Three different atoms in a one-dimensional trap

Atoms A, B and C of masses 4, 6 and 1 move on a continuous line, each in a harmonic trap with ħ = ω = 1. Pairs repel by gδ(x − x′), with g(AB) = 2, g(AC) = 1 and g(BC) = 5. E is the lowest level of even parity of the internal motion, without the centre of mass's ½.

Bounds are rounded outwards (lower ones down, upper ones up). Gaps come from the printed numbers.

In mass-scaled coordinates this is a plane oscillator, where a pair of reduced mass μ makes a δ line of strength γ = g√μ: 2√(12/5) = 3.0984 for AB, 1√(4/5) = 0.89443 for AC and 5√(6/7) = 4.6291 for BC. Each ordering fills a wedge of angle φ, with cos²φ = (12/5) × (4/5)/4² = 3/25 (69.73°) for BAC, cos²φ = (12/5) × (6/7)/6² = 2/35 (76.17°) for ABC and cos²φ = (4/5) × (6/7)/1² = 24/35 (34.10°) for ACB. Free levels are 1, 3, 3, 3, 5, 5, 5, 5, …, and hard cores on all three pairs give 1 + 180°/76.17° in ABC, so 1 ≤ E ≤ 3.364.

In the free state with (0, 0) quanta along and across AB, √π V = 3.0984 + 0.89443 + 4.6291 ≈ 8.622, so first order estimates 1 + 8.622/√π = 5.864, beyond even the hard-core value.

Weinstein weakens each line by letting it act on only n Hermite modes. With G their free resolvent, each negative eigenvalue of 1/γ + G(ε) is a level lifted above ε. Take ε = 2.27 and the mode exp(−x²/2), which leaves 1.77 for the motion across. On one line G = Γ(−0.635)/2Γ(−0.135) = 0.2359. Between lines √π G = Σⱼ C(2j, j) 4⁻ʲ cos²ʲφ/(2j + 1 − ε):
AB and AC: −1/1.27 + (3/50)/0.73 + (27/5000)/2.73 + 0.000540/4.73 + 5.67×10⁻⁵/6.73 + …, so the whole series gives G = −0.3967
AB and BC: −1/1.27 + (1/35)/0.73 + (3/2450)/2.73 + (1/17150)/4.73 + 2.92×10⁻⁶/6.73 + …, so G = −0.4219
AC and BC: −1/1.27 + (12/35)/0.73 + (216/1225)/2.73 + (864/8575)/4.73 + 0.0605/6.73 + …, so G = −0.1205.
On AB, AC and BC, 1/γ + G = [[0.3227 + 0.2359, −0.3967, −0.4219], [−0.3967, 1.1180 + 0.2359, −0.1205], [−0.4219, −0.1205, 0.2160 + 0.2359]], with eigenvalues −0.014, 0.858 and 1.52. Of one free level under 2.27, none can stay, so E ≥ 2.27. At 2.32, [[0.606, −0.376, −0.403], [−0.376, 1.401, −0.083], [−0.403, −0.083, 0.499]] lifts zero of one, too few.

Rayleigh–Ritz with polynomials in each wedge's polar coordinates gives upper bounds. Gaps are relative to the shift from 1, about 1.69.
n | trial functions | lower | upper | gap | time
1 | 7 | 2.27 | 2.82 | 33% | 70 ms
2 | 19 | 2.652 | 2.693 | 2.4% | 80 ms
4 | 61 | 2.6852 | 2.6915 | 0.37% | 0.097 s
8 | 127 | 2.6899 | 2.6915 | 0.095% | 0.15 s
16 | 271 | 2.69103 | 2.69145 | 0.025% | 0.37 s
32 | 433 | 2.69131 | 2.69145 | 0.0083% | 0.89 s
So 2.69131 ≤ E ≤ 2.69145. Eight modes give 1.935 without AB (whose trial ⟨V⟩ is 0.258), 2.406 without AC (whose trial ⟨V⟩ is 0.165) and 2.021 without BC (whose trial ⟨V⟩ is 0.132).

The same methods enclose the other low levels of this symmetry.
level | free | bounds (lower at n = 8) | all cores hard
second | 3 | [3.222091, 3.222102] | 1 + 180°/69.73° ≈ 3.581 in BAC
third | 3 | [4.43962, 4.44017] | 3 + 180°/76.17° ≈ 5.363 in ABC
fourth | 3 | [4.5752, 4.5794] | 3 + 180°/69.73° ≈ 5.581 in BAC
fifth | 5 | [5.205172, 5.205207] | 1 + 360°/76.17° ≈ 5.726 in ABC
sixth | 5 | [5.425494, 5.425508] | 1 + 360°/69.73° ≈ 6.163 in BAC

Scaling all couplings:
g(AB), g(AC), g(BC) | lower at n = 16 | upper
0.2, 0.1, 0.5 | 1.416280 | 1.416306
1, 0.5, 2.5 | 2.27167 | 2.27203
4, 2, 10 | 3.02389 | 3.02419
20, 10, 50 | 3.321860 | 3.321918